36 particles with the inverse-cube repulsion 1/r³ in a periodic 2D cell

36 identical classical particles lie in a periodic cell of area 36, which is a rhombus with cos γ = 1/4. They and their images interact by v(r) = 1/r³. Enclose e₀, the least value of the energy per particle e.

Bounds, including those on the frustration, are rounded outwards (lower ones down, upper ones up). Gaps come from the printed bounds.

The edges are 6.098, 6.098, and the wave exp(2πik·x) with indices (n₁ n₂) has k² = q/69.714, where q = 2n₁² + 2n₂² − n₁n₂. Take Ewald's split v = s + w with s = ∫ exp(−τr²) τ^(1/2) dτ/Γ(3/2) over τ > π, and let a hat denote the Fourier transform. Then e = b + ½ Σ s(r) + ½ Σ m ŵ(k). The first sum is over a particle's partners and images, averaged over particles, and the second over k ≠ 0, with m = |Σ exp(2πik·x)|²/1296. The constant is b = [ŵ(0) − w(0)]/2 = 4.18879. Both sums are nonnegative, so e₀ ≥ 4.188.

A Bravais lattice fits if its reciprocal basis has integer indices with determinant ±36. The best found are:
basis | q | first three r (partners) | ½ Σ s | ½ Σ m ŵ | e, at most
(3 6) (4 −4) | 72, 80 | 1.016 (2), 1.071 (2), 1.149 (2) | 0.1658 | 0.1079 | 4.4625
(2 6) (5 −3) | 68, 83 | 0.988 (2), 1.091 (2), 1.167 (2) | 0.17675 | 0.11347 | 4.4791
(3 6) (6 0) | 72, 72 | 1.016 (4), 1.245 (2), 1.607 (2) | 0.18279 | 0.11694 | 4.4886
(1 6) (6 0) | 68, 72 | 0.988 (2), 1.016 (2), 1.355 (2) | 0.2001 | 0.1261 | 4.5150
None of 304 numerical descents beats the first.

Following Delsarte and Yudin, move a function g(x) = Σ g_k cos(2πk·x)/36 from the first sum to the second. Both stay nonnegative if g lies below s summed over images and g_k ≥ −ŵ(k), and the bound rises by [g₀ − g(0)]/2. Linear programs find g, and Taylor bounds on boxes prove the inequality. Gaps are relative to the 0.274 between b and the upper bound. Unused waves have g_k = 0, so their ½ Σ m ŵ is dropped, which is listed for the best trial on the same scale. The relaxed (dual) optimum can give an unused wave an impossible m ≤ −0.002, and the first with k² < 5.5 is named.
q up to | waves | lower bound | gap | dropped | violated | seconds
23 | 40 | 4.228 | 86% | 39% | m(3 3) = −0.58 | 0.2
45 | 68 | 4.302 | 59% | 39% | m(5 1) = −0.18 | 0.4
75 | 124 | 4.341 | 44% | 19% | m(7 0) = −0.14 | 0.6
155 | 256 | 4.4468 | 5.7% | under 0.1% | m(7 −4) = −0.096 | 1.0
233 | 384 | 4.4500 | 4.6% | under 0.1% | m(10 −3) = −0.041 | 1.6
347 | 568 | 4.4503 | 4.5% | under 0.1% | m(13 8) = −0.038 | 2.5
So 4.4503 ≤ e₀ ≤ 4.4625.

Some waves of the best certificate, with m averaged over those related by symmetry (uncertified; 0 means zero within the solvers' tolerance):
indices | number | q | k | ŵ | ŵ + g_k | m, relaxed | m, trial
(1 0) | 4 | 2 | 0.169 | 7.00 | 7.80 | 0 | 0
(1 1) | 2 | 3 | 0.207 | 6.04 | 6.79 | 0 | 0
(1 −1) | 2 | 5 | 0.268 | 4.72 | 5.39 | 0 | 0
(4 −3) | 4 | 62 | 0.943 | 0.0955 | 0.023 | 0 | 0
(5 4) | 4 | 62 | 0.943 | 0.0955 | 0.0293 | 0 | 0
(5 −2) | 4 | 68 | 0.988 | 0.0681 | 0.010 | 0 | 0
(6 1) | 4 | 68 | 0.988 | 0.0681 | 0.0022 | 0 | 0
(6 2) | 4 | 68 | 0.988 | 0.0681 | 0.0023 | 0 | 0
(6 0) | 4 | 72 | 1.016 | 0.0545 | 0 | 0.030 | 0
(6 3) | 4 | 72 | 1.016 | 0.0545 | 0 | 0.035 | 0.50
(5 5) | 2 | 75 | 1.037 | 0.0461 | 0 | 0.49 | 0
(4 −4) | 2 | 80 | 1.071 | 0.0350 | 0 | 0.085 | 1
(6 −1) | 4 | 80 | 1.071 | 0.0350 | 0 | 0.65 | 0
(6 4) | 4 | 80 | 1.071 | 0.0350 | 0 | 0.15 | 0
(5 −3) | 4 | 83 | 1.091 | 0.0298 | 0 | 0.098 | 0
(6 −2) | 4 | 92 | 1.149 | 0.0183 | 0 | 0.0095 | 0
(6 5) | 4 | 92 | 1.149 | 0.0183 | 0 | 0.079 | 0
(7 2) | 4 | 92 | 1.149 | 0.0183 | 0 | 0.025 | 0.50
(7 1) | 4 | 93 | 1.155 | 0.0173 | 0 | 0.15 | 0
(7 3) | 4 | 95 | 1.167 | 0.0156 | 0.0019 | 0 | 0
(10 8) | 4 | 248 | 1.886 | 7.00×10⁻⁶ | 0.00028 | 0 | 0.50
Over all waves, and from unrounded values, the trial's ½ Σ (ŵ + g_k) m is 3% of the gap, with 2% from (10 8), and its pairs' s − g is the rest.

The infinite triangular crystal has e = 4.4464. This cell provably frustrates it, by between 0.0039 and 0.017 per particle.